Lowest level of a polyomino of 17 squares with repulsive and attractive walls

· · · · A ·
B · · C D ·
E F G H I ·
J K L M N O
· · · P Q ·

In the union of these 17 unit squares, a particle has the energy ∫|∇ψ|² + ∮αψ², so that ∂ψ/∂n + αψ = 0 on the boundary. Here α = −2 along the bottom of PQ; and α = 2 on every other wall. Bound the lowest eigenvalue λ, in the continuum, and decide its sign. Where is the coarse lower bound's slack?

Bounds are rounded outwards (lower ones down, upper ones up). Gaps come from the printed numbers.

A constant ψ gives λ ≤ (2×22 − 2×2)/17 = 40/17. Along a straight run of squares, the energy per unit probability is at least the lowest level of an interval with the same length and end coefficients.

direction | runs | length | α at the ends | level ≥
along x | A, B | 1 | 2, 2 | 2.9606
along x | CD, PQ | 2 | 2, 2 | 1.1596
along x | EFGHI | 5 | 2, 2 | 0.2761
along x | JKLMNO | 6 | 2, 2 | 0.2023
along y | ADINQ | 5 | −2, 2 | −4
along y | BEJ | 3 | 2, 2 | 0.6319
along y | CHMP | 4 | −2, 2 | −4
along y | FK, GL | 2 | 2, 2 | 1.1596
along y | O | 1 | 2, 2 | 2.9606

No square's two runs are cheaper than M's, so slicing gives λ ≥ −3.7977.

From above, try a piecewise bilinear ψ with these corner values:

 ·  ·  ·  ·  0  0  ·
 0  0  ·  0  0  0  ·
 0  0  0  0  0  0  ·
 0  0  0  0  0  0  0
 0  0  0  1  2  1  0
 ·  ·  ·  9 19  9  ·

Summed over A to Q, ∫|∇ψ|² = (0 + 0 + 0 + 0 + 0 + 0 + 0 + 0 + 0 + 0 + 0 + 4 + 16 + 16 + 4 + 1200 + 1200)/6 = 1220/3 and ∫ψ² = (0 + 0 + 0 + 0 + 0 + 0 + 0 + 0 + 0 + 0 + 0 + 4 + 28 + 28 + 4 + 2742 + 2742)/36 = 1387/9. The integral of ψ² is 1226/3 where α = −2 and 184/3 where α = 2. So λ ≤ −2592/1387 ≤ −1.868.

Hersch's method gives each shared edge its own number p, and adds p∫ψ² over that edge to the energy on one side and −p∫ψ² on the other, which changes nothing in total. Each square then separates into intervals with these Robin coefficients at their ends (α at walls), and λ is at least the lowest square's level. The table gives each interval's two coefficients and its ground state, with rounded constants and coordinates measured within the square, and adds up the exact levels, each rounded down.

square | x ends: ground state | y ends: ground state | level ≥
A | (2, 2): cos(1.72x − 0.86) | (−2.4, 2): cosh(2.40(1−y) + 1.2) | 2.9606 − 5.7773 = −2.8167
B | (2, 2): cos(1.72x − 0.86) | (−2.4, 2): cosh(2.40(1−y) + 1.2) | 2.9606 − 5.7773 = −2.8167
C | (2, 0.26): sin(1.23x + 0.55) | (−2.08, 2): cosh(2.08(1−y) + 2.0) | 1.5092 − 4.3318 = −2.8226
D | (−0.26, 2): sin(0.870(1−x) + 0.41) | (−1.9, 2.4): sinh(1.89(1−y) + 1.1) | 0.7570 − 3.5710 = −2.8140
E | (2, −2.02): cosh(2.02x + 2.6) | (−0.01, 2.4): sin(1.12(1−y) + 0.44) | −4.0819 + 1.2632 = −2.8187
F | (2.02, −1.96): sinh(1.96x + 2.1) | (−0.09, 2): sin(1.01(1−y) + 0.47) | −3.8370 + 1.0267 = −2.8103
G | (1.96, −0.42): sin(0.684x + 0.34) | (−1.82, 2): sinh(1.82(1−y) + 1.5) | 0.4684 − 3.2955 = −2.8271
H | (0.42, −0.04): cos(0.567x − 0.64) | (−1.78, 2.08): sinh(1.77(1−y) + 1.3) | 0.3215 − 3.1393 = −2.8178
I | (0.04, 2): sin(1.10(1−x) + 0.50) | (−2.01, 1.9): cosh(2.01(1−y) + 1.8) | 1.2166 − 4.0484 = −2.8318
J | (2, −2): exp(2x) | (2, 0.01): sin(1.08y + 0.50) | −4.0000 + 1.1740 = −2.8260
K | (2, −2.03): cosh(2.03x + 2.4) | (2, 0.09): sin(1.13y + 0.52) | −4.1231 + 1.2862 = −2.8369
L | (2.03, −2.38): cosh(2.38x + 1.3) | (2, 1.82): cos(1.69y − 0.87) | −5.6799 + 2.8595 = −2.8204
M | (2.38, 0): cos(1.13(1−x)) | (−2.02, 1.78): cosh(2.02(1−y) + 1.4) | 1.2727 − 4.0988 = −2.8261
N | (0, 2.4): cos(1.13x) | (−2.02, 2.01): cosh(2.02(1−y) + 3.0) | 1.2781 − 4.0812 = −2.8031
O | (−2.4, 2): cosh(2.40(1−x) + 1.2) | (2, 2): cos(1.72y − 0.86) | −5.7773 + 2.9606 = −2.8167
P | (2, 0): cos(1.08(1−x)) | (−2, 2.02): sinh(2.00(1−y) + 2.6) | 1.1596 − 3.9986 = −2.8390
Q | (0, 2): cos(1.08x) | (−2, 2.02): sinh(2.00(1−y) + 2.6) | 1.1596 − 3.9986 = −2.8390

Hence λ ≥ −2.8390, set by P and Q. Subdividing tightens this. Each row below uses the optimal p on its grid for the lower bound, and Rayleigh–Ritz with piecewise biquadratic functions for the upper one. The best trial state's kinetic energy is 4.54. Graded parts grow as 1:3:5:… from both ends.

parts per side | numbers p | functions | lower | upper | gap/kinetic energy | time
1 | 22 | 93 | −2.8385 | −2.7703 | 1.5% | 10 ms
2 equal | 112 | 321 | −2.8369 | −2.8289 | 0.18% | 30 ms
4 graded | 496 | 1185 | −2.8355 | −2.8337 | 0.040% | 70 ms
8 graded | 2080 | 4545 | −2.83503 | −2.83475 | 0.0062% | 0.3 s
16 graded | 8512 | 17793 | −2.834897 | −2.834840 | 0.0013% | 1.2 s

The attraction pulls λ below zero, which the bilinear trial state is the first to prove.

With undivided squares, the best p makes all 17 levels equal, and their Lagrange multipliers act as probabilities. On the best trial state the 17 inequalities have a total slack of −2.834840 − (−2.8385) ≈ 0.0037. The shares, uncertified, are:

square | multiplier | trial probability | slack
P | 49.0% | 49.1% | 6.2%
Q | 49.0% | 49.1% | 6.3%
M | 0.9% | 0.9% | 7.1%
N | 0.9% | 0.9% | 6.7%
L | <0.1% | <0.1% | 36.6%
O | <0.1% | <0.1% | 36.1%
H | <0.1% | <0.1% | 0.5%
the other ten together | <0.1% | <0.1% | 0.5%
sum as rounded | 99.8% | 100.0% | 100.0%